Closed-walk bounds for the Γ-matrix Kitaev model on a four-coordinated hexagonal net, K = (1, 1)

Spins 3/2, each with five anticommuting Hermitian matrices Γ that square to 1, sit on an infinite four-coordinated hexagonal net. Its 3D cell has six sites (A1 to A6), and A4(0,0,1) is A4 shifted by (0,0,1) cells. Each cell's twelve bonds form two symmetry classes:
class 1, K₁ = 1: A1–A5, A1–A6, A2–A3, A2–A4, A3–A4(0,0,1), A5–A6(0,0,−1) (making chains)
class 2, K₂ = 1: A1–A2, A1–A4(0,−1,1), A2–A6(−1,0,−1), A3–A5, A3–A6(0,1,0), A4–A5(−1,0,0) (making chains)
A site uses a different Γ for each of its bonds in H = Σ K ΓᵢΓⱼ. Bound the ground-state energy per site, e, without assuming a flux sector.

Bounds are rounded outwards (lower ones down, upper ones up), and any percentage after “over” down. Gaps come from the printed bounds.

Kitaev's mapping turns H into free Majorana fermions with conserved bond signs uᵢⱼ = −uⱼᵢ = ±1. For the best signs, e = −⟨|ε|⟩/2, averaged over the eigenvalues ε of Mᵢⱼ = iKuᵢⱼ. Row sums show |ε| ≤ 4. The moments μₙ = ⟨εⁿ⟩ count closed walks, and odd loops cancel against their reverses. Let w₁ be the mean product of iu around these loops, from −1 (π flux) to 1:
w₁: A1–A2–A3–A5, three squares a cell
With ΣK² = 4 at A1,
  μ₂ = 4
  μ₄ = 28 + 4w₁
  μ₆ = 232 + 72w₁
  μ₈ = 2096 + 1008w₁ + 64v
where −1 ≤ v ≤ 1 averages the 18 further loops a cell that 8 steps can trace.

Cauchy–Schwarz gives e ≥ −√μ₂/2 ≥ −1.0000. An even polynomial that touches t = |ε| from above at 3/2 and 5/2 uses more:
  17775 + 15244t² − 1328t⁴ + 64t⁶ − 30720t = (2t − 3)²(2t − 5)²(79 + 32t + 4t²) ≥ 0.
Averaging gives 30720⟨|ε|⟩ ≤ 56415 − 704w₁, which is at most 57119, at w₁ = −1. So e ≥ −57119/61440 > −0.9297.

For a trial sector, take u = 1 along each bond as listed, but −1 on A1(0,1,0)–A6(0,1,0), A2(0,1,0)–A4(0,1,0), A3(0,1,0)–A6(0,2,0) and A4(0,1,0)–A5(−1,1,0), repeated by (1,2,0), (1,0,0) and (0,0,1). Then w₁ = −1, and this sector has μ₄ = 24 and μ₆ = 160. Hölder's inequality gives e ≤ −√(μ₂³/μ₄)/2 ≤ −0.8164, and polynomials under |ε| of degree 8, 12 and 32 give −0.8705, −0.8851 and −0.8977. An uncertified band sum is −0.9003.

Any even polynomial above |ε| on [0, 4] bounds e from below once every loop is given its worst flux. A linear program picks one of each degree, and Sturm's theorem checks it. An entry keeps the bound of an earlier polynomial, of the same or a lower degree, where that is higher. The last two columns describe the uncertified optimum, and like the gap they use the loop relations.
degree | loop types | e ≥ | with loop relations | relative gap to −0.8977 | touches at t | w₁
2 | 0 | −1.0000 | −1.0000 | 11% | 2.0 | –
4 | 1 | −0.9701 | −0.9701 | 8.1% | 1.8, 4.0 | −1
6 | 1 | −0.9239 | −0.9239 | 2.9% | 1.1, 2.6 | −1
8 | 4 | −0.9239 | −0.9206 | 2.6% | 1.0, 2.6, 4.0 | −1
10 | 16 | −0.9239 | −0.9121 | 1.6% | 0.8, 2.2, 2.9 | −0.95
12 | 88 | −0.9239 | −0.9102 | 1.4% | 0.8, 2.1, 2.8, 4.0 | −0.93
14 | 368 | −0.9239 | −0.9083 | 1.2% | 0.7, 1.9, 2.7, 3.1 | −0.88
The 13070 loop relations at degree 14 are among the linear inequalities that follow when two loops' signs fix that of a third.

The best lower bound is the table's entry for degree 14 with loop relations, from a separate polynomial that isn't printed. So −0.9083 ≤ e ≤ −0.8977. At degree 14 with the loop relations, w₁ ≥ −0.09 would force e ≥ −0.8974, so over 54% of those squares have π flux.